Enclosing the natural occupation numbers of succinimide

Succinimide, C₄H₅NO₂, has the SMILES O=C1CCC(=O)N1, whose order numbers its heavy atoms. Its heavy atoms are held planar, with these (x, y, z) in Å and their images under x → −x and y → −y: O1 (0, −2.30, 1.07), C2 (0, −1.18, 0.61), C3 (0, −0.77, −0.86), N7 (0, 0, 1.36), H on C3 (0.88, −1.21, −1.35). The other hydrogens lie on the outer bisectors, with N–H = 1.01 Å. π means odd in x. Ĥ is the Coulomb Hamiltonian of 8 of its 10 valence π electrons (44 electrons in all are frozen) in 8 orbitals: π₂² π₃² π₄² π₅² of Hartree–Fock (RHF) in cc-pVDZ, and the 4 virtual π combinations closest to the STO-3G space. Its rounded integrals define a finite-basis problem, not the continuum one. Energies are in mEh, with totals counted from E(RHF) = −358.630 Eh. The Fock levels are π₂ −582, π₃ −582, π₄ −499 (27% on H), π₅ −430 (47% on N7), π₆ 209 (32% each on C2 and C5), π₇ 286 (27% each on C2 and C5), π₈ 534 (51% on H) and π₉ 705 (45% on H). Percentages are uncertified weights of orbitals on atoms (all H together) and, below, of vectors in excitations i → a of the RHF determinant (only the largest are listed).

ψ is the lowest of 900 ¹A₁ states (in C₂v), and n₁ ≥ … ≥ n₈ are the eigenvalues of its spin-summed one-electron density matrix. Given sharp floors L under its energy and β under the next level, bound them from the energies E and occupations of trial states φ: Ritz vectors in the Hartree–Fock determinant's Krylov spaces. Bounds are rounded outwards. Widths are taken from the printed bounds; other table entries, intermediate steps and diagnostics use unrounded values.

As an exception, sums of occupations come from their rounded bounds. The margin (±) from Weyl's inequality is rounded up.

The second ¹A₁ level (74% π₅ → π₇), rounded down, is β = 417. A verified Cholesky factorization of Ĥ − β plus a rank-one term proves that only ψ lies below it (this step needs the whole matrix, and is not timed below). A converged Temple bound gives L ≈ −45.7212. By Eckart, the angle between φ and ψ has sin²θ ≤ (E − L)/(β − L). Half of any orbital's occupation is a probability, sin²α, and no measurement separates two states by more than their angle, so α moves by at most θ. By min–max this holds for each n_k.

Krylov 4 lies 0.50541 above L, so θ ≤ arcsin √(0.50541/462.721) ≈ 0.03306. Its n₅ = 0.0435 has α = 0.1481, so ψ's lies between 2 sin²(0.1481 − θ) and 2 sin²(0.1481 + θ), in [0.026, 0.065]. Its n₄ = 1.9623 has α = 1.4331, so ψ's lies between 2 sin²(1.4331 − θ) and 2 sin²(1.4331 + θ), in [1.942, 1.979]. Weyl's inequality with the trace distance gives only n₅ = 0.0435 ± 0.0661, which does not even prove it positive. The last column divides by the uncertified true n₅ = 0.0447.
φ | dimension | ms to find φ | E − L | θ ≤ | true θ (uncertified) | n₄ of φ | of ψ | n₅ of φ | of ψ | width/n₅
RHF | 1 | <0.1 | 45.7 | 0.320 | 0.22 | 2 | [1.802, 2] | 0 | [0, 0.198] | 4.4
Krylov 2 | 2 | 0.7 | 5.74 | 0.112 | 0.084 | 1.9779 | [1.907, 2] | 0.0239 | [0, 0.097] | 2.2
Krylov 4 | 4 | 1 | 0.505 | 0.0331 | 0.028 | 1.9623 | [1.942, 1.979] | 0.0435 | [0.026, 0.065] | 0.87
Krylov 6 | 6 | 2 | 0.0422 | 0.00955 | 0.0063 | 1.9620 | [1.956, 1.968] | 0.0450 | [0.039, 0.051] | 0.27
Krylov 8 | 8 | 3 | 0.00327 | 0.00266 | 0.0020 | 1.9621 | [1.9606, 1.9636] | 0.0447 | [0.0431, 0.0463] | 0.072
Krylov 12 | 12 | 4 | 3.98×10⁻⁵ | 0.000294 | 0.00019 | 1.9622 | [1.96200, 1.96233] | 0.0447 | [0.04451, 0.04486] | 0.0078

With Krylov 12's θ ≤ 0.000294:
occupation | φ's natural orbital | in φ | α | in ψ
n₁ | 74% π₂ | 1.99469 | 1.51926 | [1.99463, 1.99476]
n₂ | 58% π₃ | 1.99328 | 1.51278 | [1.99320, 1.99335]
n₃ | 58% π₄ | 1.96220 | 1.43288 | [1.96203, 1.96236]
n₄ | 74% π₅ | 1.96216 | 1.43282 | [1.96200, 1.96233]
n₅ | 99% π₆ | 0.04468 | 0.15004 | [0.04451, 0.04486]
n₆ | 94% π₇ | 0.03415 | 0.13105 | [0.03400, 0.03431]
n₇ | 94% π₈ | 0.00445 | 0.04717 | [0.00439, 0.00451]
n₈ | 99% π₉ | 0.00438 | 0.04683 | [0.00432, 0.00444]

The weak occupations, from n₅ on, add up to [0.08722, 0.08812], while 8 less the others gives [0.08720, 0.08814]. Between 0.02 and 1.98, a common rule for choosing active orbitals, lie n₃ to n₆, and provably no others. Lowering L by 0.1 would widen n₅ to [0.036, 0.054], by 1 to [0.021, 0.077] and by 10 to [0, 0.171].